Delsarte–Yudin and Cohn–Woo three-point bounds for 35 axes on ℝP⁷ with the frame potential (1 − r²)⁴

N = 35 undirected axes in ℝ⁸ act as classical particles. Two at an angle θ have the distance r = sin θ. The energy E sums (1 − r²)⁴ over all 595 pairs, and E₀ is its minimum.

Bounds are rounded outwards (lower ones down, upper ones up). The percentages that pairs and triples leave or close come from the printed bounds.

With t = cos²θ, a pair has f(t) = t⁴. The zonal polynomials of ℝP⁷ are P₁ = (8t − 1)/7, P₂ = (40t² − 20t + 1)/21, P₃ = (896t³ − 840t² + 180t − 5)/231, P₄ = (3840t⁴ − 5376t³ + 2240t² − 280t + 5)/429, … By the addition theorem, each structure factor S_k = 1 + (2/35) Σ_pairs P_k(t) is a sum of squares. For h = Σ c_k P_k,
E = 612.5 c₀ − 17.5 h(1) + Σ_pairs (f − h) + 17.5 Σ_(k≥1) c_k S_k,
so E₀ ≥ 612.5 c₀ − 17.5 h(1) if h ≤ f and c₁, c₂, … ≥ 0.

Where should h touch f? The uniform moments are ⟨t^j⟩ = 1/8, 3/80, … If S₁ to S_m vanished, a particle's 34 partners would have Σ t^j = 35⟨t^j⟩ − 1 = 27/8, 5/16, … up to j = m. Rule m, the Gauss or Radau quadrature for these sums, puts w partners at each root t of a polynomial. As f's derivatives are nonnegative, its Hermite interpolant there is an h ≤ f. Each has c_k ≥ 0, and proves E₀ ≥ 17.5 Σ w f. The last column is the rule's own 1 + Σ w P_(m+1)(t), which no real configuration can make negative. All entries are calculated from the unrounded t and w.
m | polynomial | t (w) | f(t) | lower bound | S_(m+1)
1 | 272t − 27 | 0.099 (34) | 9.709×10⁻⁵ | 0.0577 | 0.043
At m = 2 the rule needs w = −2.5 at t = 0. Rule 1 has S₃ = 1.8, S₄ = 0.56, S₅ = 1.2, S₆ = 1.0, S₇ = 0.92, and nothing negative up to k = 12, so by duality those degrees add nothing.

The tangent at t = 0.1 is, to 7 decimals,
h = 0.0001 + 0.004(t − 0.1)
= −0.0003 + 0.004t
= 0.0002 + 0.0035 P₁.
Here f − h = (t − 0.1)² f⁽²⁾(ξ)/2 ≥ 0, h(1) = 0.0037 and E₀ ≥ 0.057.

Rule 1 needs equiangular axes with Σ_z (x·z)(z·y) = (35/8) x·y. Among the 33 triangles on a pair, positive minus negative products of cosines would number (19/8)/√t = 7.5382, so 20.2691 would be positive, which isn't an integer. About one particle, each of its partners would see others at azimuthal cosines 0.24 (×20.269), −0.46 (×12.731), so (from the unrounded values) their structure factors on S⁶ would start 0, 0, 0.06, 0.04, 2.15, 1.66.

For three distinct particles x, y, z let u = x·y, v = x·z, p = y·z − uv and q = (1 − u²)(1 − v²). The zonal polynomials of the azimuths about x become Q₀ = 1, Q₁ = p, Q₂ = (7p² − q)/6, Q₃ = (3p³ − pq)/2, Q₄ = (33p⁴ − 18p²q + q²)/16, Q₅ = (143p⁵ − 110p³q + 15pq²)/48, … Averaged over triples, for i, j of the parity of k, M_k[i, j] = 33⟨u^i v^j Q_k⟩ + ⟨u^(i+j) (1 − u²)^k⟩ is positive semidefinite, by the same addition theorem, and the Gram determinant requires q ≥ p². A semidefinite program adds this up to total degree D, and interval arithmetic verifies its bound.
D | moments | nearest shells t (w) with w > 0.06, uncertified | lower bound | seconds
8 | 14 | 0.1 (34) | no gain | 0.2
12 | 33 | 0.1 (34) | no gain | 0.4
16 | 63 | 0.1 (34) | no gain | 2.0
20 | 107 | 0.1 (34) | no gain | 9.3

The best of 1000 numerical descents has, numerically, 2 kinds of site (21 + 14). Its pairs lie at t = 0.069 (×42), 0.083 (×105), 0.084 (×210), 0.123 (×84), 0.127 (×105), 0.132 (×42), 0.140 (×7), where f = 2.267×10⁻⁵, 4.637×10⁻⁵, 4.942×10⁻⁵, 0.0002297, 0.0002601, 0.0002998, 0.0003875 (at the unrounded t). Its verified energy gives 0.0577 ≤ E₀ ≤ 0.0782. Pairs alone leave 26% of the upper bound. Triples close 0% of that at D = 8, 0% at D = 12, 0% at D = 16 and 0% at D = 20, leaving 26%.